Thermal correlation of the spin-½ XY antiferromagnet on the prismatic pentagonal lattice with two types of bond at T = 6

The infinite prismatic pentagonal lattice has sites A, B and C in each cell (x,y). With a bare letter meaning cell 0, the bonds of type 1 are the translates of A–B, A–B(−1,0) and C–C(1,0); those of type 2 are the translates of A–C(0,−1) and B–C. Each site has Pauli matrices X, Y, Z, and H is the sum of XᵢXⱼ + YᵢYⱼ over bonds of type 1 and (1/2) XᵢXⱼ + (1/2) YᵢYⱼ over bonds of type 2. Bound ⟨X₁X₂⟩, where spin 1 is on A and spin 2 is on B, in any equilibrium state at temperature T = 6 that has all of H's symmetries.

Bounds are rounded outwards (lower ones down, upper ones up), unless marked "about". Gaps come from the printed numbers.

In equilibrium no local operator a can lower the free energy, which gives the energy–entropy balance ⟨a†[H,a]⟩/T ≥ ⟨a†a⟩ ln(⟨a†a⟩/⟨aa†⟩). The right side is convex, and so at least its tangent (1 + t)⟨a†a⟩ − c⟨aa†⟩ whenever c ≥ eᵗ.

Number the nearby sites 3 = B(−1,0), 4 = C(0,−1), 5 = A(1,0), 6 = C. Then [H, X₁] = −2iZ₁Y₂ − 2iZ₁Y₃ − iZ₁Y₄ and [H, Z₁] = −2iY₁X₂ + 2iX₁Y₂ − 2iY₁X₃ + 2iX₁Y₃ − iY₁X₄ + iX₁Y₄, and so on. Symmetry, with complex conjugation, reduces the averages needed below to m₁ = ⟨X₁X₂⟩, m₂ = ⟨Z₁Z₂⟩, m₃ = ⟨X₁X₄⟩, m₄ = ⟨X₂X₃⟩ and m₅ = ⟨X₂X₄⟩. Each inequality is scaled to whole numbers.

For a lower bound:
a = X₁X₂ + Y₁Y₂ − Z₁Z₂ has ⟨a†a⟩ = 3 + 4m₁ − 2m₂, ⟨aa†⟩ = 3 + 4m₁ − 2m₂ and ⟨a†[H,a]⟩ = −16m₁ − 8m₃ − 16m₄ − 8m₅, and with t = 0, c = 1 gives −2m₁ − m₃ − 2m₄ − m₅ ≥ 0.
a = X₂ − X₁ − iY₁Z₂ + iZ₁Y₂ has ⟨a†a⟩ = 4 − 8m₁ − 4m₂, ⟨aa†⟩ = 4 + 4m₂ and ⟨a†[H,a]⟩ = 8 − 32m₁ − 8m₂ − 8m₃ + 16m₄ + 8m₅, and with t = 1, c = 11/4 gives 13 + 32m₁ + 53m₂ − 4m₃ + 8m₄ + 4m₅ ≥ 0.
a = Z₂ − iX₁Y₂ + iY₁X₂ − Z₁ has ⟨a†a⟩ = 4 − 8m₁ − 4m₂, ⟨aa†⟩ = 4 + 8m₁ − 4m₂ and ⟨a†[H,a]⟩ = 16 − 48m₁ − 16m₂ − 8m₃ + 16m₄ + 8m₅, and with t = 3/2, c = 9/2 gives 8 + 36m₁ − 8m₂ − m₃ + 2m₄ + m₅ ≥ 0.
Added with weights 11, 1, 7, these make 69 + 262m₁ − 3m₂ − 22m₃ ≥ 0. As no m exceeds 1 in size, m₁ ≥ −47/131, about −0.359.

For an upper bound:
a = X₁X₂ + Y₁Y₂ + Z₁Z₂ has ⟨a†a⟩ = 3 − 4m₁ − 2m₂, ⟨aa†⟩ = 3 − 4m₁ − 2m₂ and ⟨a†[H,a]⟩ = −16m₁ − 8m₃ + 16m₄ + 8m₅, and with t = 0, c = 1 gives −2m₁ − m₃ + 2m₄ + m₅ ≥ 0.
a = X₂ − X₁ + iY₁Z₂ − iZ₁Y₂ has ⟨a†a⟩ = 4 + 4m₂, ⟨aa†⟩ = 4 − 8m₁ − 4m₂ and ⟨a†[H,a]⟩ = −8 − 16m₁ − 8m₂ − 8m₃, and with t = 0, c = 1 gives −1 − 8m₁ − 7m₂ − m₃ ≥ 0.
a = Z₂ + iX₁Y₂ − iY₁X₂ − Z₁ has ⟨a†a⟩ = 4 + 8m₁ − 4m₂, ⟨aa†⟩ = 4 − 8m₁ − 4m₂ and ⟨a†[H,a]⟩ = −16 − 48m₁ + 16m₂ − 8m₃ − 16m₄ − 8m₅, and with t = 0, c = 1 gives −2 − 18m₁ + 2m₂ − m₃ − 2m₄ − m₅ ≥ 0.
Added with weights 4, 1, 4, these make −9 − 88m₁ + m₂ − 9m₃ ≥ 0. As no m exceeds 1 in size, m₁ ≤ 1/88, about 0.011.

Imposing this for every a on k connected sites, at 12 equally spaced t up to ±0.6875, with stationarity and positive density matrices on k + 1 sites, is a semidefinite program. Gaps are relative to the size of a 14-site cluster's uncertified −0.16.
k | shapes of k sites | unknown averages | m₁ ≥ | m₁ ≤ | gap | time
1 | 2 | 6 | −1.000 | 0.252 | 783% | 0.2 s
2 | 3 | 16 | −0.264 | −0.092 | 108% | 0.4 s
3 | 5 | 154 | −0.219 | −0.125 | 59% | 4 s

At k = 3, the range is [−0.708, 0.708] without the balance inequalities, [−0.517, −0.121] with only the negative t, [−0.220, −0.104] with only the positive t, and [−0.228, −0.123] with four t up to ±0.5625. Leaving out stationarity changes neither end by as much as 0.001. At other temperatures, with the t spaced to suit, it is [−0.044, −0.039] at T = 24, [−0.093, −0.073] at T = 12, [−0.490, −0.169] at T = 3 and [−0.688, −0.174] at T = 3/2.